Ground state of a quantum graph with one independent loop and three Dirichlet ends

The wires are AB, AC, AD, BD, DE, DG, EF, EH, BO, CO, CO of length 1. On each, the Hamiltonian is −d²/dx². At an end marked O, ψ = 0. At the vertices A to H, ψ is continuous and its outgoing slopes add up to zero. Bound the lowest level λ₁.

Bounds are rounded outwards (lower ones down, upper ones up), and the tabulated energies are rounded up. Gaps come from the printed bounds.

The total length is 11, and cutting DE, DG, EF or EH would isolate a part from O, so rearrangement onto an interval with one free end gives λ₁ ≥ π²/484 ≥ 0.0203.

The torsion function w solves −w″ = 1. Its vertex values, named after the vertices, obey Σ(own − neighbour's)/ℓ = Σℓ/2, summed over a vertex's wires, of lengths ℓ:

6A − 2B − 2C − 2D = 3
−2A + 6B − 2D = 3
−2A + 6C = 3
−A − B + 4D − E − G = 2
−2D + 6E − 2F − 2H = 3
−2E + 2F = 1
−2D + 2G = 1
−2E + 2H = 1

So (A, B, C, D, E, F, G, H) = (207, 185, 88, 291, 386, 405, 310, 405)/38.

wire | ℓ | w, with x from the first end | maximum | ∫w | ∫w²
AB | 1 | 207/38 − 3x/38 − x²/2 | 207/38 at A | 5.24 | 27.5
AC | 1 | 207/38 − 50x/19 − x²/2 | 207/38 at A | 3.96 | 16.5
AD | 1 | 207/38 + 103x/38 − x²/2 | 291/38 at D | 6.64 | 44.4
BD | 1 | 185/38 + 125x/38 − x²/2 | 291/38 at D | 6.35 | 40.9
DE | 1 | 291/38 + 3x − x²/2 | 193/19 at E | 8.99 | 81.4
DG | 1 | 291/38 + x − x²/2 | 155/19 at G | 7.99 | 63.9
EF | 1 | 193/19 + x − x²/2 | 405/38 at F | 10.49 | 110.1
EH | 1 | 193/19 + x − x²/2 | 405/38 at H | 10.49 | 110.1
BO | 1 | 185/38 − 83x/19 − x²/2 | 185/38 at B | 2.52 | 8.3
CO | 1 | 44/19 − 69x/38 − x²/2 | 44/19 at C | 1.24 | 2.0
CO | 1 | 44/19 − 69x/38 − x²/2 | 44/19 at C | 1.24 | 2.0

For a positive function, the least value of −w″/w is a lower bound (Barta), so λ₁ ≥ 1/max w ≥ 0.09382. As a trial state, w gives λ₁ ≤ ∫w/∫w² ≈ 65.15/507.1, at most 0.1285.

A bound on λ₂ comes from the trace of the Green function. Between vertices it is the inverse R of the conductance matrix, and 19R has the lower triangle

A: 15
B: 9 13
C: 5 3 8
D: 12 11 4 21
E: 12 11 4 21 40
F: 12 11 4 21 40 59
G: 12 11 4 21 21 21 40
H: 12 11 4 21 40 40 21 59

Setting ψ = 0 at all vertices lowers no level, and reduces Σ1/λₙ by T = Σℓ(Rᵤᵤ + Rᵤᵥ + Rᵥᵥ)/3 = (37 + 28 + 48 + 45 + 82 + 82 + 139 + 139 + 13 + 8 + 8)/57 = 629/57. It leaves the lowest levels π² and π². So 1/λ₁ ≤ T + 1/π², or λ₁ ≥ 0.08979, and 1/λ₂ ≤ T + 2/π² − 1/0.1285, or λ₂ ≥ 0.289.

The energy of w is 65.15/507.1 ≈ 0.12848, and its variance is 11/507.1 − 0.12848² ≈ 0.005185. Temple's bound is 0.12848 − 0.005185/(0.289 − 0.12848), so λ₁ ≥ 0.0961, above Barta's 0.09382. Each further step solves −v″ = w and replaces w by v. The table gives its energy and variance, and Temple's bound both with λ₂ ≥ 0.289 and with λ₂ ≥ 0.658, which an exact count of levels proves.

step | upper | variance | lower, with 0.289 | with 0.658 | smaller gap/upper | time so far
1 | 0.12848 | 0.005185 | 0.0961 | 0.1186 | 7.7% | <1 ms
2 | 0.124383 | 6.7×10⁻⁵ | 0.12397 | 0.12425 | 0.11% | 2 ms
3 | 0.1242703 | 2.16×10⁻⁶ | 0.1242571 | 0.1242662 | 0.0033% | 4 ms
4 | 0.12426643 | 7.6×10⁻⁸ | 0.12426596 | 0.12426628 | 0.00012% | 6 ms